Klein–Gordon levels of a spinless particle in the Pöschl–Teller well, from both sides

In the continuum in two dimensions (ħ = c = 1, unit mass), (E − V)²ψ = (1 − ∇²)ψ with V = −1.2 sech²(0.25r). Bound the lowest positive E for |m| = 1, |m| = 2 and |m| = 3. Errors are relative to the binding energy 1 − E.

Bounds are rounded outwards (lower ones down, upper ones up). Errors come from the printed numbers.

In each sector, and for any φ(r), completing a square gives 1 − ∇² ≥ M = 1 + φ′ + (2|m| + 1)φ/r − φ². A solution needs (E − V)² ≥ M somewhere, and V ≤ 0, so E ≥ inf L with L = V + √M. From above, a trial energy E < 1 is at or above the level once ⟨(E − V)²⟩ ≥ 1 + ⟨p²⟩ in some state, so any reduced radial function u gives E ≤ ⟨V⟩ + √(1 + ⟨p²⟩ − ⟨V²⟩ + ⟨V⟩²). From a simple start, and with coefficients from convex optimization, each step adds the term that does best and can be rounded and proved in interval arithmetic, with near ties going to the shorter formula. A few of the others, picked by rank, are compared with it, using unrounded and uncertified optima. The tables give L at a few radii, the lower bound's error, and the time to round and prove it. Errors are measured from the middle of a validated node count's interval.

Take |m| = 1.
1. With φ = 0.7, M = 2.1/r + 0.51 and L ≥ 0.305, tightest at r ≈ 2.0.
2. Adding r/(25 + r²) removes 96% of the error. That gain would be 85% as large with r e^(−0.2r) and 11% with e^(−2r). The constant drops out. With φ = 9.9r/(25 + r²), M = 1 + 39.6/(25 + r²) − 117.81r²/(25 + r²)² and L ≥ 0.3991, tightest at r ≈ 2.4.
3. Adding r/√(100 + r²) removes 96% of the error. That gain would be 97% as large with r/(100 + r²) and under 1% with e^(−5r). With φ = 8.97r/(25 + r²) + 0.3401r/√(100 + r²), M = 1 + 1.3604/√(100 + r²) + 35.88/(25 + r²) − 0.11566801r²/(100 + r²) − 6.101394r²/((25 + r²)√(100 + r²)) − 0.3401r²/(100 + r²)^(3/2) − 98.4009r²/(25 + r²)² and L ≥ 0.40322, tightest at r ≈ 1.6 and 3.5.
4. Adding r/(100 + r²) removes 31% of the error. That gain would be 63% as large with r/√(25 + r²) and under 1% with e^(−0.1r). With φ = 9.2r/(25 + r²) + 0.74r/√(100 + r²) − 4.887r/(100 + r²), φ′ + 3φ/r = 18.4(50 + r²)/(25 + r²)² + 0.74(400 + 3r²)/(100 + r²)^(3/2) − 9.774(200 + r²)/(100 + r²)² and L ≥ 0.40328, tightest at r ≈ 1.9 and 4.1.
A node count gives 0.4034132 < E < 0.4034133.
step | L(0.6) | L(1.4) | L(2.2) | L(3.2) | L(5) | error | time
1 | 0.829 | 0.354 | 0.311 | 0.409 | 0.628 | 16% | 20 ms
2 | 0.4063 | 0.4025 | 0.3994 | 0.4026 | 0.4470 | 0.72% | 50 ms
3 | 0.40342 | 0.40324 | 0.40327 | 0.40325 | 0.40727 | 0.032% | 0.1 s
4 | 0.40375 | 0.40336 | 0.40331 | 0.40343 | 0.40430 | 0.022% | 0.2 s
u = r^(3/2) e^(−0.76r) has ⟨p²⟩ = 0.5776, ⟨V⟩ ≈ −0.8060 and ⟨V²⟩ ≈ 0.7142, so the root is about 1.2301 and E ≤ 0.425 (3.6%). u = r^(3/2) e^(−1.25√(r² + 9)) has ⟨p²⟩ ≈ 0.5922944, ⟨V⟩ ≈ −0.8416105 and ⟨V²⟩ ≈ 0.7504187, so the root is about 1.2450638 and E ≤ 0.403454 (0.0068%). The Schrödinger level, near 0.4514 with its rest mass, is too high by about 8.0%.

Take |m| = 2.
1. With φ = 0.8, M = 4/r + 0.36 and L ≥ 0.569, tightest at r ≈ 2.5.
2. Adding r/(25 + r²) removes 93% of the error. That gain would be 88% as large with r e^(−0.2r). The constant drops out. With φ = 10.1r/(25 + r²), M = 1 + 60.6/(25 + r²) − 122.21r²/(25 + r²)² and L ≥ 0.6371, tightest at r ≈ 2.9.
3. Adding r/√(100 + r²) removes 95% of the error. That gain would be 97% as large with r/(10 + r). With φ = 9.2r/(25 + r²) + 0.3138r/√(100 + r²), M = 1 + 1.8828/√(100 + r²) + 55.2/(25 + r²) − 0.09847044r²/(100 + r²) − 5.77392r²/((25 + r²)√(100 + r²)) − 0.3138r²/(100 + r²)^(3/2) − 103.04r²/(25 + r²)² and L ≥ 0.64211, tightest at r ≈ 2.0 and 4.3.
A node count gives 0.6423569 < E < 0.6423571.
step | L(1) | L(2) | L(2.9) | L(4.1) | L(6) | error | time
1 | 0.960 | 0.592 | 0.580 | 0.671 | 0.796 | 21% | 30 ms
2 | 0.6468 | 0.6401 | 0.6372 | 0.6438 | 0.6838 | 1.5% | 50 ms
3 | 0.64247 | 0.64211 | 0.64226 | 0.64213 | 0.64576 | 0.069% | 0.1 s
u = r^(5/2) e^(−0.88r) has ⟨p²⟩ = 0.7744, ⟨V⟩ ≈ −0.6541 and ⟨V²⟩ ≈ 0.4925, so the root is about 1.3076 and E ≤ 0.654 (3.3%). u = r^(5/2) e^(−1.26√(r² + 9)) has ⟨p²⟩ ≈ 0.8035755, ⟨V⟩ ≈ −0.6827988 and ⟨V²⟩ ≈ 0.5135375, so the root is about 1.3252367 and E ≤ 0.642438 (0.023%).

Take |m| = 3.
1. With φ = 0.68, M = 4.76/r + 0.5376 and L ≥ 0.731, tightest at r ≈ 2.6 and ∞.
2. Adding r/(25 + r²) removes 97% of the error. That gain would be 97% as large with r e^(−0.2r). The constant drops out. With φ = 10.1r/(25 + r²), M = 1 + 80.8/(25 + r²) − 122.21r²/(25 + r²)² and L ≥ 0.8402, tightest at r ≈ 3.7.
3. Adding r/√(100 + r²) removes 93% of the error. That gain would be 99.9% as large with r/(10 + r). With φ = 9.5r/(25 + r²) + 0.183r/√(100 + r²), M = 1 + 1.464/√(100 + r²) + 76/(25 + r²) − 0.033489r²/(100 + r²) − 3.477r²/((25 + r²)√(100 + r²)) − 0.183r²/(100 + r²)^(3/2) − 109.25r²/(25 + r²)² and L ≥ 0.84371, tightest at r ≈ 2.6 and 5.2.
A node count gives 0.843977 < E < 0.843978.
step | L(2) | L(2.6) | L(3.7) | L(5.2) | L(8) | error | time
1 | 0.764 | 0.731 | 0.787 | 0.896 | 0.979 | 72% | 30 ms
2 | 0.8465 | 0.8429 | 0.8403 | 0.8454 | 0.8746 | 2.4% | 50 ms
3 | 0.84389 | 0.84371 | 0.84391 | 0.84373 | 0.84884 | 0.17% | 0.1 s
u = r^(7/2) e^(−0.94r) has ⟨p²⟩ = 0.8836, ⟨V⟩ ≈ −0.50314740 and ⟨V²⟩ ≈ 0.31034705, so the root is about 1.35144747 and E ≤ 0.8484 (2.8%). u = r^(7/2) e^(−1.15√(r² + 6.25)) has ⟨p²⟩ ≈ 0.9153289, ⟨V⟩ ≈ −0.5225335 and ⟨V²⟩ ≈ 0.3203806, so the root is about 1.3667441 and E ≤ 0.84422 (0.16%).

Without the node counts, the best bounds above put the steps from one of these levels to the next between 0.23865 and 0.23916, and between 0.20127 and 0.20211.